Ising model on the Shastry–Sutherland lattice, with J₁, J₂, J₃, J₄, J₅ and J₈

The infinite Shastry–Sutherland lattice has sites (1,−2), (−2,−1), (2,1), (−1,2), repeated with periods (6,0) and (0,6), with metric R² = x² + y². Each site has a spin σ = ±1, and H = Σ J σᵢσⱼ, counting each pair once, with couplings labelled by symmetry class.

class | R² | example | pairs per site
1 | 8 | (4,−1) to (2,1) | 1/2
2 | 10 | (2,1) to (−1,2) | 2
3 | 20 | (−2,−1) to (2,1) | 1
4 | 32 | (1,−2) to (5,2) | 1/2
5 | 34 | (1,−2) to (−4,1) | 2
8 | 68 | (4,−1) to (−4,1) | 1

Bound the ground-state energy per site, E₀, for (J₁, J₂, J₃, J₄, J₅, J₈) = (3, 1, −1, 1, 1, 1), (−4, 3, −1, −2, −3, 2), (8, −4, −2, 2, 3, 1) and (4, 3, −3, 4, 1, 4).

With spatial averages C = ⟨σᵢσⱼ⟩, the energy per site is E = (1/2)J₁C₁ + 2J₂C₂ + J₃C₃ + (1/2)J₄C₄ + 2J₅C₅ + J₈C₈. An inequality that holds in every state of a small cluster can be averaged over all the cluster's symmetry images. That makes it a linear constraint on these moments in any configuration, periodic or not. Below, a, b, c, … are the values on a cluster's sites, in order, and brackets give the classes of their pairs. Each step adds a constraint that the last optimum violates, and minimizes E again. The steps were picked from a wider search, with the final certificate known.

For (3, 1, −1, 1, 1, 1), E = (3/2)C₁ + 2C₂ − C₃ + (1/2)C₄ + 2C₅ + C₈. Term by term, E ≥ −8 at the moments (C₁, C₂, C₃, C₄, C₅, C₈) = (−1, −1, 1, −1, −1, −1).
On the triangle a (−1,−4), b (2,1), c (1,4) [bc in class 2; ab in 5; ac in 8], ⟨(a+b+c)²⟩ = 3 + 2C₂ + 2C₅ + 2C₈ ≥ 1, as the sum is odd, so L₁ = 1 + C₂ + C₅ + C₈ ≥ 0. It was −2 at the last optimum; now linear programming gives E ≥ −6 at (−1, −1, 1, −1, −1, 1).
On the triangle a (1,−2), b (2,1), c (5,2) [ab, bc in 2; ac in 4], (a+b+c)² ≥ 1 gives L₂ = 1 + 2C₂ + C₄ ≥ 0. It was −2; now E ≥ −5 at (−1, −1, 1, 1, −1, 1).
On (4,−1), (−1,2), (1,4) [bc in 1; ab, ac in 5], (a+b+c)² ≥ 1 gives L₃ = 1 + C₁ + 2C₅ ≥ 0. It was −2; now E ≥ −4 at (−1, −1, 1, 1, 0, 0).
On (2,1), (−1,2), (1,4) [bc in 1; ab, ac in 2], (a+b+c)² ≥ 1 gives L₄ = 1 + C₁ + 2C₂ ≥ 0. It was −2, but (−1, 0, 1, −1, 0, −1) still reaches −4.
On the parallelogram a (2,1), b (−2,−1), c (−4,1), d (4,−1) [bc, da in 1; ab in 3; cd in 8], one of a = b, b ≠ c, c ≠ d, d ≠ a must fail. Their failure rates obey (1 − C₃)/2 + 2(1 + C₁)/2 + (1 + C₈)/2 ≥ 1, or L₅ = 2 + 2C₁ − C₃ + C₈ ≥ 0. It was −2; now E ≥ −10/3 at (−1/3, −1/3, 1, −1/3, −1/3, −1/3).
On a (−1,−4), b (−2,−1), c (4,−1), d (−4,1), e (2,1), f (1,4), add these lines, whose means follow the arrows:
  2(bd + ce) → 4C₁
  ab + ef → 2C₂
  −2be → −2C₃
  2(ac + ad + cf + df) + ae + bf → 10C₅
  2(af + cd) → 4C₈
Over 2⁶ states the least sum is −6, so L₆ = 3 + 2C₁ + C₂ − C₃ + 5C₅ + 2C₈ ≥ 0. It was −4/3; now E ≥ −14/5 at (−3/5, −1/5, 1, −3/5, −1/5, 1/5).
On a (4,−1), b (−4,1), c (2,1), d (−1,2), e (1,4), f (−2,5), add:
  ac + de → 2C₁
  cd + ce + df + ef → 4C₂
  −bf → −C₃
  cf → C₄
  ad + ae → 2C₅
  ab → C₈
Over 2⁶ states the least sum is −3, so L₇ = 3 + 2C₁ + 4C₂ − C₃ + C₄ + 2C₅ + C₈ ≥ 0. It was −4/5; now E ≥ −5/2 at (0, 0, 1, −1, 0, −1).
On a (−1,2), b (1,4), c (5,2), d (1,−2) [ab in 1; bc, da in 3; cd in 4], one of a = b, b = c, c ≠ d, d = a must fail. Their failure rates obey (1 − C₁)/2 + 2(1 − C₃)/2 + (1 + C₄)/2 ≥ 1, or L₈ = 2 − C₁ − 2C₃ + C₄ ≥ 0. It was −1; now E ≥ −22/9 at (−5/9, 0, 1, −5/9, −2/9, 1/9).
The certificate is E + 22/9 = (1/9)L₅ + (2/9)L₆ + (4/9)L₇ + (1/18)L₈ + (1/9)(1 − C₃), in which no term is negative. From above, a search of periodic cells suggests σ = −1 only at (10,−7), (−4,−5), (−1,−4), (5,−4), (−5,−2), (1,−2), (−2,−1), (2,1), (−7,2), (−1,2), (−5,4), (7,4), (4,5), (8,7), (−7,8), (5,8), (1,10), (7,10), with periods (18,0), (0,18) (36-site cell). Per cell 12 of 18, 40 of 72, 0 of 36, 12 of 18, 40 of 72 and 24 of 36 pairs are antiparallel, and the moments are (−1/3, −1/9, 1, −1/3, −1/9, −1/3), so E₀ = −22/9.
Relative to the ordering energy (a uniformly random configuration’s energy minus this one’s), 22/9, the gap went 227%, 145%, 105%, 64%, 64%, 36%, 15%, 2.3%, 0, and dropping one constraint reopens it to 9.1% (L₅), 15% (L₆), 15% (L₇) or 2.3% (L₈). The simpler choice of σ = −1 only at (1,−8), (−2,−7), (−4,−5), (2,−5), (5,−4), (−5,−2), (1,−2), (−2,−1), (4,−1), (2,1), (8,1), (−7,2), (−1,2), (−5,4), (4,5), (1,10), with periods (12,12), (12,−12) (32-site cell) has moments (−1/4, −1/4, 3/4, 1/4, 0, −3/4), so the certificate's nonzero terms are L₇ = 1/4, L₈ = 1 and 1 − C₃ = 1/4, and it lies (4/9)·(1/4) + (1/18)·1 + (1/9)·(1/4) = 7/36 above the lower bound.

For (−4, 3, −1, −2, −3, 2), E = −2C₁ + 6C₂ − C₃ − C₄ − 6C₅ + 2C₈. With L₁ to L₈, E ≥ −18 at (1, −1, 1, 1, 1, −1).
On (4,−1), (2,1), (−1,2) [ab in 1; bc in 2; ac in 5], (b+c−a)² ≥ 1 gives L₉ = 1 − C₁ + C₂ − C₅ ≥ 0. It was −2; now E ≥ −32/3 at (−1/3, −1/3, 1/3, 1, 1, −1).
On (4,−1), (−4,1), (1,4) [ac, bc in 5; ab in 8], (a+b−c)² ≥ 1 gives L₁₀ = 1 − 2C₅ + C₈ ≥ 0. It was −2; now E ≥ −42/5 at (1/5, −3/5, 1, 1, 1/5, −3/5).
On (−2,−1), (2,1), (1,4) [bc in 2; ab in 3; ac in 5], (b+c−a)² ≥ 1 gives L₁₁ = 1 + C₂ − C₃ − C₅ ≥ 0. It was −4/5; now E ≥ −38/5 at (1/5, −3/5, 1/5, 1, 1/5, −3/5).
On a (−1,−4), b (1,−2), c (4,−1), d (−4,1), e (2,1), f (−1,2), g (1,4) [ab, ce, fg in 1; bc, be, df, ef, eg in 2; bf in 3; ac, ad, ae, bd, cf, cg, dg in 5; af, bg, de in a further class 6, with R² = 36; ag, cd in 8], ⟨(b+2c+2d+e+f−a−g)²⟩ = 13 + 10C₂ + 2C₃ − 10C₅ + 10C₈ ≥ 1, so L₁₂ = 6 + 5C₂ + C₃ − 5C₅ + 5C₈ ≥ 0. It was −4/5; now E ≥ −22/3 at (1/9, −5/9, 1/9, 1, 1/3, −1/3).
On (1,−2), (2,1), (1,4) [ab, bc in 2; ac in 6], (a+b+c)² ≥ 1 gives 1 + 2C₂ + C₆ ≥ 0. On a (−1,−4), b (4,−1), c (−4,1), d (2,1), e (1,4) [bd in 1; de in 2; ab, ac, ad, be, ce in 5; cd in 6; ae, bc in 8], ⟨(a−b−c+d+e)²⟩ = 5 − 2C₁ + 2C₂ − 6C₅ + 4C₈ − 2C₆ ≥ 1, so 2 − C₁ + C₂ − 3C₅ + 2C₈ − C₆ ≥ 0. Adding these two cancels C₆ and leaves L₁₃ = 3 − C₁ + 3C₂ − 3C₅ + 2C₈ ≥ 0. It was −4/9; now E ≥ −7 at (0, −1/2, 0, 1, 1/2, 0).
The certificate is E + 7 = (1/2)L₄ + (7/4)L₉ + (1/2)L₁₀ + L₁₁ + (3/4)L₁₃ + (1 − C₄). Take σ = −1 only where x − y ≡ 1, 3 mod 8 (16-site cell). Per cell 4 of 8, 24 of 32, 8 of 16, 0 of 8, 8 of 32 and 8 of 16 pairs are antiparallel, which matches the optimum, so E₀ = −7.
Relative to the ordering energy, 7, the gap went 157%, 52%, 20%, 8.6%, 4.8%, 0, and dropping one constraint reopens it to 14% (L₄), 24% (L₉), 4.8% (L₁₀), 14% (L₁₁) or 4.8% (L₁₃). As C₁ = (1/2)L₄ − (1/4)L₉ + (1/2)L₁₀ − (1/4)L₁₃, any configuration within ε of E₀ has −(1/3)ε ≤ C₁ ≤ ε.

For (8, −4, −2, 2, 3, 1), E = 4C₁ − 8C₂ − 2C₃ + C₄ + 6C₅ + C₈. With L₁ to L₁₃, E ≥ −143/10 at (−2/5, 1, 7/10, −1, −3/10, −1/2).
On the sites of L₄, (b+c−a)² ≥ 1 gives L₁₄ = 1 + C₁ − 2C₂ ≥ 0. It was −7/5; now E ≥ −23/2 at (1, 1, 0, −1, −1, −1/2).
On the sites of L₁₁, (a−b+c)² ≥ 1 gives L₁₅ = 1 − C₂ − C₃ + C₅ ≥ 0. It was −1; now E ≥ −10 at (1, 1, −1, −1, −1, −1).
On the sites of L₂, (a−b+c)² ≥ 1 gives L₁₆ = 1 − 2C₂ + C₄ ≥ 0. It was −2; now E ≥ −8 at (1, 1, −1, 1, −1, −1).
On the sites of L₁₀, (a+b+c)² ≥ 1 gives L₁₇ = 1 + 2C₅ + C₈ ≥ 0. It was −2; now E ≥ −22/3 at (−1/3, 1/3, 1/3, −1/3, −1/3, −1/3).
On a (−1,−4), b (1,−2), c (4,−1), d (−4,1), e (2,1), f (5,2), g (1,4), add:
  ab + ce → 2C₁
  eg − (be + cf + ef) → −2C₂
  −fg → −C₃
  bf → C₄
  2cg + ac + ad + bd + dg → 6C₅
  ag + cd → 2C₈
Over 2⁷ states the least sum is −4, so L₁₈ = 4 + 2C₁ − 2C₂ − C₃ + C₄ + 6C₅ + 2C₈ ≥ 0. It was −2/3; now E ≥ −7 at (−2/3, 1/6, 2/3, −2/3, −1/6, 0).
The certificate is E + 7 = (3/4)L₃ + (9/4)L₁₄ + (3/2)L₁₅ + (1/2)L₁₆ + (1/2)L₁₈. Take σ = −1 only where y ≡ 1, 2, 10, 11 mod 12 (8-site cell). Per cell 2 of 4, 4 of 16, 4 of 8, 2 of 4, 12 of 16 and 4 of 8 pairs are antiparallel, and the moments are (0, 1/2, 0, 0, −1/2, 0), so E₀ = −7.
Relative to the ordering energy, 7, the gap went 104%, 64%, 43%, 14%, 4.8%, 0, and dropping one constraint reopens it to 8.6% (L₃), 58% (L₁₄), 43% (L₁₅), 14% (L₁₆) or 4.8% (L₁₈). The simpler choice of σ = −1 only where y ≡ 2 mod 3 (4-site cell) has moments (−1, 0, −1, −1, 0, −1), so the certificate's nonzero term is L₁₅ = 2, and it lies (3/2)·2 = 3 above the lower bound.

For (4, 3, −3, 4, 1, 4), E = 2C₁ + 6C₂ − 3C₃ + 2C₄ + 2C₅ + 4C₈. With L₁ to L₁₈, E ≥ −41/5 at (−1/5, 0, 3/5, −1, 0, −1).
On a (−4,1), b (−2,5), c (2,1), d (4,−1) [cd in 1; ab in 3; bc in 4; da in 8], one of a = b, b ≠ c, c ≠ d, d ≠ a must fail. Their failure rates obey (1 − C₃)/2 + (1 + C₄)/2 + (1 + C₁)/2 + (1 + C₈)/2 ≥ 1, or L₁₉ = 2 + C₁ − C₃ + C₄ + C₈ ≥ 0. It was −4/5; now E ≥ −31/4 at (0, −1/4, 3/4, −1/2, 0, −3/4).
On a (1,−2), b (4,−1), c (−4,1), d (2,1), e (−1,2), f (5,2), g (1,4), k (−2,5), add:
  bd → C₁
  ab + ad + bf + df + ek + gk → 6C₂
  −(ae + ck + fg) → −3C₃
  af + dk → 2C₄
  bc → C₈
Over 2⁸ states the least sum is −5, so L₂₀ = 5 + C₁ + 6C₂ − 3C₃ + 2C₄ + C₈ ≥ 0. It was −1/2; now E ≥ −99/13 at (−3/13, −3/13, 9/13, −3/13, 1/13, −11/13).
On (4,−1), (−4,1), (2,1) [ac in 1; bc in 6; ab in 8], (a+b+c)² ≥ 1 gives 1 + C₁ + C₈ + C₆ ≥ 0. On a (1,−2), b (4,−1), c (−1,2), d (5,2), e (1,4) [ce in 1; ab, bd in 2; ac, de in 3; ad in 4; bc, be in 5; ae, cd in 6], ⟨(a+b−c+d−e)²⟩ = 5 + 2C₁ + 4C₂ − 4C₃ + 2C₄ − 4C₅ − 4C₆ ≥ 1, so 2 + C₁ + 2C₂ − 2C₃ + C₄ − 2C₅ − 2C₆ ≥ 0. Adding these two with weights 2 and 1 cancels C₆ and leaves L₂₁ = 4 + 3C₁ + 2C₂ − 2C₃ + C₄ − 2C₅ + 2C₈ ≥ 0. It was −8/13; now E ≥ −143/19 at (−1/19, −3/19, 17/19, −5/19, −1/19, −15/19).
On (1,−2), (−1,2), (5,2) [ab in 3; ac in 4; bc in 6], (a−b+c)² ≥ 1 gives 1 − C₃ + C₄ − C₆ ≥ 0. On a (−1,−4), b (4,−1), c (−4,1), d (2,1), e (1,4) [bd in 1; de in 2; ab, ac, ad, be, ce in 5; cd in 6; ae, bc in 8], ⟨(a+b+c+d+e)²⟩ = 5 + 2C₁ + 2C₂ + 10C₅ + 4C₈ + 2C₆ ≥ 1, so 2 + C₁ + C₂ + 5C₅ + 2C₈ + C₆ ≥ 0. Adding these two cancels C₆ and leaves L₂₂ = 3 + C₁ + C₂ − C₃ + C₄ + 5C₅ + 2C₈ ≥ 0. It was −4/19; now E ≥ −15/2 at (0, −1/6, 5/6, −1/3, 0, −5/6).
The certificate is E + 15/2 = (17/8)L₁ + (1/4)L₁₁ + (5/8)L₁₉ + (1/2)L₂₀ + (1/4)L₂₁ + (1/8)L₂₂. Take σ = −1 only at (1,−8), (−8,−7), (−10,−5), (−4,−5), (−1,−4), (5,−4), (1,−2), (−8,−1), (−2,−1), (−4,1), (2,1), (−7,2), (−1,2), (11,2), (−5,4), (−2,5), (4,5), (2,7), (8,7), (11,8), (7,10), (4,11), (5,14), (1,16), with periods (12,−12), (18,18) (48-site cell). Per cell 12 of 24, 56 of 96, 4 of 48, 16 of 24, 48 of 96 and 44 of 48 pairs are antiparallel, which matches the optimum, so E₀ = −15/2.
Relative to the ordering energy, 15/2, the gap went 9.3%, 3.3%, 1.5%, 0.35%, 0, and dropping one constraint reopens it to 6.7% (L₁), 0.95% (L₁₉), 3.3% (L₂₀), 1.5% (L₂₁) or 0.35% (L₂₂). Dropping just L₁₁ costs nothing. For general couplings the multipliers are (2J₂ + 3J₃ + 9J₈ − 3J₁ − 4J₅)/8 on L₁, (J₈ − J₁ − 2J₂ − 5J₃ − 2J₄)/4 on L₁₁, (4J₄ + 5J₈ − 3J₁ − 6J₂ − J₃ − 4J₅)/8 on L₁₉, (2J₂ + J₃ + J₄ − J₈)/6 on L₂₀, (3J₁ + 2J₂ + J₃ − 2J₄ − J₈)/12 on L₂₁ and (3J₁ − 2J₂ − 7J₃ − 4J₄ + 12J₅ − 5J₈)/24 on L₂₂. Varying J₂ alone, the proof holds for 3/2 ≤ J₂ ≤ 7/2.

The searches whose results were kept took 1 s.